Delsarte–Yudin and Cohn–Woo three-point bounds for 37 axes on ℝP⁶ with the exponential repulsion exp(−2r)

N = 37 undirected axes in ℝ⁷ act as classical particles. Two at an angle θ have the distance r = sin θ. The energy E sums exp(−2r) over all 666 pairs, and E₀ is its minimum.

Bounds are rounded outwards (lower ones down, upper ones up). The percentages that pairs and triples leave or close come from the printed bounds.

Write exp(−2r) as f(t), with t = cos²θ. The zonal polynomials of ℝP⁶ are P₁ = (7t − 1)/6, P₂ = (33t² − 18t + 1)/16, P₃ = (143t³ − 143t² + 33t − 1)/32, P₄ = (4199t⁴ − 6188t³ + 2730t² − 364t + 7)/384, … By the addition theorem, each structure factor S_k = 1 + (2/37) Σ_pairs P_k(t) is a sum of squares. For h = Σ c_k P_k,
E = 684.5 c₀ − 18.5 h(1) + Σ_pairs (f − h) + 18.5 Σ_(k≥1) c_k S_k,
so E₀ ≥ 684.5 c₀ − 18.5 h(1) if h ≤ f and c₁, c₂, … ≥ 0.

Where should h touch f? The uniform moments are ⟨t^j⟩ = 1/7, 1/21, 5/231, … If S₁ to S_m vanished, a particle's 36 partners would have Σ t^j = 37⟨t^j⟩ − 1 = 30/7, 16/21, −46/231, … up to j = m. Rule m, the Gauss or Radau quadrature for these sums, puts w partners at each root t of a polynomial. As f's derivatives are nonnegative, its Hermite interpolant there is an h ≤ f. Each has c_k ≥ 0, and proves E₀ ≥ 18.5 Σ w f. The last column is the rule's own 1 + Σ w P_(m+1)(t), which no real configuration can make negative. All entries are calculated from the unrounded t and w.
m | polynomial | t (w) | f(t) | lower bound | S_(m+1)
1 | 42t − 5 | 0.119 (36) | 0.1530 | 101.911 | −0.52
2 | t(45t − 8) | 0 (11.89), 0.178 (24.11) | 0.1353, 0.1631 | 102.5058 | 1.5
At m = 3, 297t² + 342t − 47 has a root outside (0, 1). Rule 2 has S₄ = 1.1, S₅ = 0.64, S₆ = 1.3, S₇ = 0.81, S₈ = 1.0, and nothing negative up to k = 14, so by duality those degrees add nothing.

For an explicit h of degree 2, round the nodes to 0, 0.18, 0.18 (doubled where h is tangent). Calculated unrounded and shown to 7 decimals, f's divided differences are
order 0: 0.1353353, 0.163478, 0.163478
order 1: 0.1563483, 0.1805312
order 2: 0.1343497
h = 0.1353353 + 0.1563483t + 0.1343497t(t − 0.18)
= 0.1353353 + 0.1321653t + 0.1343497t²
= 0.1606136 + 0.1760974 P₁ + 0.0651393 P₂.
Here f − h = t(t − 0.18)² f⁽³⁾(ξ)/6 ≥ 0, h(1) = 0.4018503 and E₀ ≥ 102.505.

Could real particles follow rule 2? Call its shells A, B. The polynomials ℓ_a = Σ ℓ_ak P_k that are 1 on shell a and 0 on the others are 0.1964 − 4.8214 P₁, 0.8036 + 4.8214 P₁. Sums of their products would be uniform averages, so a pair in shell c, at t, would carry 37 Σ ℓ_ak ℓ_bk P_k(t)/n_k − ℓ_a(1)δ_bc − ℓ_b(1)δ_ac triangles with the other sides a and b, where n_k = 1, 27 counts harmonics. The table uses the unrounded t and ℓ.
ab on c | Gram determinant (best signs) | count
AA on A | 1 | 5.368
AB on A | 0.822 | 5.525
BB on A | 0.644 | 18.583
AA on B | 0.822 | 2.725
AB on B | 0.644 | 9.167
BB on B | 0.617 | 13.94
The counts aren't all integers.

For three distinct particles x, y, z let u = x·y, v = x·z, p = y·z − uv and q = (1 − u²)(1 − v²). The zonal polynomials of the azimuths about x become Q₀ = 1, Q₁ = p, Q₂ = (6p² − q)/5, Q₃ = (8p³ − 3pq)/5, Q₄ = (80p⁴ − 48p²q + 3q²)/35, Q₅ = (24p⁵ − 20p³q + 3pq²)/7, … Averaged over triples, for i, j of the parity of k, M_k[i, j] = 35⟨u^i v^j Q_k⟩ + ⟨u^(i+j) (1 − u²)^k⟩ is positive semidefinite, by the same addition theorem, and the Gram determinant requires q ≥ p². A semidefinite program adds this up to total degree D, and interval arithmetic verifies its bound.
D | moments | nearest shells t (w) with w > 0.06, uncertified | lower bound | seconds
8 | 14 | 0 (11.9), 0.18 (24.1) | no gain | 0.1
12 | 33 | 0 (11.9), 0.18 (24.1) | no gain | 0.5
16 | 63 | 0 (11.9), 0.18 (24.1) | no gain | 1.2
20 | 107 | 0 (11.9), 0.18 (24.1) | no gain | 7.9

The best of 1000 numerical descents has, numerically, 21 kinds of site, with t from 2×10⁻⁶ to 0.282. Its verified energy gives 102.5058 ≤ E₀ ≤ 102.5354. Random positions average 108.161, so the correlation energy (the amount that the upper bound saves) is 5.626. Pairs alone leave 0.53% of the correlation energy. Triples close 0% of that at D = 8, 0% at D = 12, 0% at D = 16 and 0% at D = 20, leaving 0.53%.